An off-centre donor in a parabolic wire and a parallel magnetic field

The confinement has ω_x = 1 and ω_y = 1, and B = 0.5 lies along z. In effective atomic units and without spin, H = ½(p + A)² + ½(x − 0.5)² + ½y² − 1/r, with A = (−0.25y, 0.25x, 0). Enclose E, the lowest level with even parity under z → −z, in the 3D continuum.

Bounds, including intermediate ones, are rounded outwards (lower ones down, upper ones up). Gaps and percentages come from the printed numbers.

Expanded, H = H₀ − 1/r with H₀ = ½p² + 0.53125ρ² − ½x + 0.25L_z + 0.125, where ρ² = x² + y². Its normal modes have Ω⁴ − 2.25Ω² + 1 = 0, or Ω = 0.7808 and 1.281, and motion along z is free. So its spectrum in the sector starts at E₀ ≈ 1.031.

By the diamagnetic inequality, 0.355(p + A)² − 1/r ≥ −0.5/0.71. The rest of H is at least 0.5433, so E ≥ −0.1610. Giving 0.345p² to the attraction puts its level n = 1 at −0.5/0.69. Then H₀ − 0.345p² has Ω⁴ − 0.78375Ω² + 0.07122 = 0, or Ω = 0.3239 and 0.8239; and a classical minimum of −0.02020, so it's at least 0.5537. Together, E ≥ −0.1710. From above, the trial function e^(−λr) with nℓ, m = 1s, 0 has ⟨H⟩ = 0.5λ² − λ + 0.125 + 1.0625/λ², and λ = 1.6 gives E ≤ 0.2201.

To prove E ≥ ε, show that H − ε has no negative eigenvalue. For a share t of the kinetic energy, write H − ε = [t(p² + λ²)/2 − 1/r] + W. The bracket is diagonal in the Sturmians, which are Coulomb functions with the common exponent λ and ⟨1/r⟩ = 1. Its entries are tλn − 1, with n = radial nodes + ℓ + 1, so only the first few are negative. If W ≥ 0, then W ≥ WP(PWP)⁻¹PW for any projector P (Aronszajn), and with P on a few Sturmians that leaves a finite matrix. For one function φ, with w = ⟨s, Wφ⟩ on each Sturmian s, the determinant changes sign, so that one negative eigenvalue is lifted, if ⟨φ, Wφ⟩ + Σw²/(tλn − 1) < 0. Sturmians left out of a table have w = 0.

Take t = 0.455, λ = 1.8 and ε = 0.012. Then H₀ − 0.2275p² has Ω⁴ − 1.283125Ω² + 0.26683682 = 0, or Ω = 0.5109616 and 1.010962; and a classical minimum of −0.006881428, so it's at least 0.75408. That is at least ε + tλ²/2 = 0.7491, so W ≥ 0. For the single Sturmian φ with nℓ, m = 1s, 0, which L_z annihilates,
  Wφ = [0.981/r − 1.507 + 0.53125ρ² − ½x]φ.
The table has each operator's element between s and φ at λ = 1. By scaling, w is their sum with the weights −1.507/1.8 ≈ −0.83722, 0.53125/1.8³ ≈ 0.091092 and −0.5/1.8² ≈ −0.15432, plus 0.981 for s = φ.
s (nℓ, m) | overlap | ρ² | x | w | tλn − 1 | w²/(tλn − 1)
1s, 0 | 1 | 2 | 0 | 0.32596 | −0.181 | −0.58702
2s, 0 | −√2/2 | −3√2 | 0 | 0.20553 | 0.638 | 0.066211
2p, 1 | 0 | 0 | −1 | 0.15432 | 0.638 | 0.037327
2p, −1 | 0 | 0 | 1 | −0.15432 | 0.638 | 0.037327
3s, 0 | 0 | 2√3 | 0 | 0.31555 | 1.457 | 0.068340
3p, 1 | 0 | 0 | 1/2 | −0.077160 | 1.457 | 0.0040862
3p, −1 | 0 | 0 | −1/2 | 0.077160 | 1.457 | 0.0040862
3d, 0 | 0 | −√6 | 0 | −0.22313 | 1.457 | 0.034171
4s, 0 | 0 | −1 | 0 | −0.091092 | 2.276 | 0.0036458
4d, 0 | 0 | 1 | 0 | 0.091092 | 2.276 | 0.0036458
The last column and ⟨φ, Wφ⟩ = 0.32596 add up to −0.0022 < 0. That lifts the bracket's only negative entry, so E ≥ 0.012.

Now P takes all Sturmians with n ≤ N. The upper bound is Rayleigh–Ritz's in the same shells, with its own λ, and both are checked in interval arithmetic.
N | functions | λ | t | lower | upper | gap/binding | seconds, given λ
1 | 1 | 1.8 | 0.456 | 0.014 | 0.23 | 0.22 | 0.04
2 | 4 | 2.4 | 0.29 | 0.030 | 0.122 | 0.095 | 0.03
3 | 10 | 2 | 0.377 | 0.052 | 0.083 | 0.032 | 0.05
5 | 35 | 2 | 0.37 | 0.0622 | 0.0662 | 0.0041 | 0.05
7 | 84 | 3 | 0.19 | 0.06425 | 0.06470 | 4.7e-4 | 0.09
10 | 220 | 3 | 0.19 | 0.064526 | 0.0645459 | 2.1e-5 | 0.4
14 | 560 | 3 | 0.19 | 0.06453991 | 0.06454033 | 4.3e-7 | 2
With E₀ ≈ 1.030776406, the binding energy obeys 0.96623607 ≤ E₀ − E ≤ 0.96623650, and relative gaps use its lower end. The earlier lower bounds fall short of the best upper one by 23% (diamagnetic inequality), 24% (shared kinetic energy) and 5.4% (one-function projection). For a host like ZnSe (mass 0.16, permittivity 9) the energy unit is 53.8 meV, so this level lies about 52.0 meV below E₀ at 37.1 T.

Perturbation theory from −1/2 adds 1.1875 at first order, and −4.045 (ℓ = 0), −0.5625 (ℓ = 1) and −1445/1536 (ℓ = 2) at second order. Its total, −4.86, is below the best lower bound by 510% of the binding energy.

Keeping only the lowest angular momenta, at N = 10 and the same λ, with t searched afresh:
max ℓ | its weight in ψ at N = 14 (uncertified) | lower | upper
0 | 0.9383 | 0.004 | 0.157
1 | 0.0402 | 0.046 | 0.097
2 | 0.0186 | 0.0604 | 0.0711
3 | 0.0019 | 0.0630 | 0.0670
4 | 8.1e-4 | 0.06400 | 0.06523

The best Ritz function's moments (uncertified), with the first trial's in brackets, are ⟨1/r⟩ ≈ 1.35 (1.60), ⟨x²⟩ ≈ 0.414 (0.391), ⟨y²⟩ ≈ 0.340 (0.391), ⟨z²⟩ ≈ 0.629 (0.391), ⟨x⟩ ≈ 0.243 (0) and ⟨L_z⟩ ≈ −0.0154 (0).

Varying the offset, which leaves E₀ the same:
offset | binding at least | at most
0.05 | 1.03135 | 1.03136
0.3 | 1.00799 | 1.00800
0.5 | 0.96623 | 0.96624
0.65 | 0.92267 | 0.92268

The sector's lowest level of H + gx is concave in g, and its slope is the mean ⟨x⟩. So the chords between lower bounds at ±g and E ≤ 0.06454033 enclose that mean.
g | lower at g | lower at −g | mean ≥ | ≤
0.1 | 0.08620729 | 0.03749789 | 0.216 | 0.271
0.01 | 0.06694323 | 0.06208290 | 0.2402 | 0.2458
0.002 | 0.06502485 | 0.06405281 | 0.2422 | 0.2438